Ground state of a quantum tree with four Dirichlet ends

The wires are CE, EG, GO of length 1; BC, EF, GH of length 2; AB, BD, AO, AO, CO of length 4. On each, the Hamiltonian is −d²/dx². At an end marked O, ψ = 0. At the vertices A to H, ψ is continuous and its outgoing slopes add up to zero. Bound the lowest level λ₁.

Bounds are rounded outwards (lower ones down, upper ones up), and the tabulated energies are rounded up. Gaps come from the printed bounds.

The total length is 29, and cutting BD, EF or GH would isolate a part from O, so rearrangement onto an interval with one free end gives λ₁ ≥ π²/3364 ≥ 0.00293.

The torsion function w solves −w″ = 1. Its vertex values, named after the vertices, obey Σ(own − neighbour's)/ℓ = Σℓ/2, summed over a vertex's wires, of lengths ℓ:

3A − B = 24
−A + 4B − 2C − D = 20
−2B + 7C − 4E = 14
−B + D = 8
−2C + 5E − F − 2G = 4
−E + F = 2
−2E + 5G − H = 4
−G + H = 2

So (A, B, C, D, E, F, G, H) = (292, 468, 318, 604, 263, 297, 157, 191)/17.

wire | ℓ | w, with x from the first end | maximum | ∫w | ∫w²
AB | 4 | 292/17 + 78x/17 − x²/2 | 468/17 at B | 94.75 | 2281.3
BC | 2 | 468/17 − 58x/17 − x²/2 | 468/17 at B | 46.90 | 1112.9
BD | 4 | 468/17 + 4x − x²/2 | 604/17 at D | 131.45 | 4342.6
CE | 1 | 318/17 − 93x/34 − x²/2 | 318/17 at C | 17.17 | 295.7
EF | 2 | 263/17 + 2x − x²/2 | 297/17 at F | 33.61 | 565.5
EG | 1 | 263/17 − 195x/34 − x²/2 | 263/17 at E | 12.44 | 157.9
GH | 2 | 157/17 + 2x − x²/2 | 191/17 at H | 21.14 | 224.1
AO | 4 | 292/17 − 39x/17 − x²/2 | 292/17 at A | 39.69 | 493.5
AO | 4 | 292/17 − 39x/17 − x²/2 | 292/17 at A | 39.69 | 493.5
CO | 4 | 318/17 − 91x/34 − x²/2 | 318/17 at C | 42.75 | 574.8
GO | 1 | 157/17 − 297x/34 − x²/2 | 157/17 at G | 4.70 | 29.2

For a positive function, the least value of −w″/w is a lower bound (Barta), so λ₁ ≥ 1/max w ≥ 0.02814. As a trial state, w gives λ₁ ≤ ∫w/∫w² ≈ 484.3/10571, at most 0.04582.

A bound on λ₂ comes from the trace of the Green function. Between vertices it is the inverse R of the conductance matrix, and 17R has the lower triangle

A: 27
B: 13 39
C: 6 18 24
D: 13 39 18 107
E: 4 12 16 12 22
F: 4 12 16 12 22 56
G: 2 6 8 6 11 11 14
H: 2 6 8 6 11 11 14 48

Setting ψ = 0 at all vertices lowers no level, and reduces Σ1/λₙ by T = Σℓ(Rᵤᵤ + Rᵤᵥ + Rᵥᵥ)/3 = (316 + 162 + 740 + 62 + 200 + 47 + 152 + 108 + 108 + 96 + 14)/51 = 2005/51. It leaves the lowest levels π²/16 and π²/16. So 1/λ₁ ≤ T + 16/π², or λ₁ ≥ 0.02442, and 1/λ₂ ≤ T + 32/π² − 1/0.04582, or λ₂ ≥ 0.0482. That barely clears 0.04582.

Grounding one more vertex (ψ = 0 there) gives a lowest level of at most λ₂. The new torsion function peaks at 736/27 for A, 9 for B, 43/2 for C, 15.81 for D, 298/11 for E, 445/14 for F, 221/7 for G and 273/8 for H. With B grounded it has A = 8, C = 6, D = 8, E = 7, F = 9, G = 5, H = 7 and peaks at F, so Barta gives λ₂ ≥ 0.111.

With more digits, the energy of w is 484.270/10571.1 ≈ 0.045811, and its variance is 29/10571.1 − 0.045811² ≈ 0.0006447. Temple's bound is 0.045811 − 0.0006447/(0.111 − 0.045811), so λ₁ ≥ 0.03592, above Barta's 0.02814. Each further step solves −v″ = w and replaces w by v. The table gives its energy and variance, and Temple's bound both with λ₂ ≥ 0.111 and with λ₂ ≥ 0.154, which an exact count of levels proves.

step | upper | variance | lower, with 0.111 | with 0.154 | smaller gap/upper | time so far
1 | 0.04582 | 0.000645 | 0.03592 | 0.03985 | 13% | <1 ms
2 | 0.043043 | 2.39×10⁻⁵ | 0.04269 | 0.04282 | 0.52% | 2 ms
3 | 0.042853 | 1.75×10⁻⁶ | 0.042827 | 0.042837 | 0.037% | 4 ms
4 | 0.04283849 | 1.33×10⁻⁷ | 0.0428365 | 0.0428372 | 0.0030% | 5 ms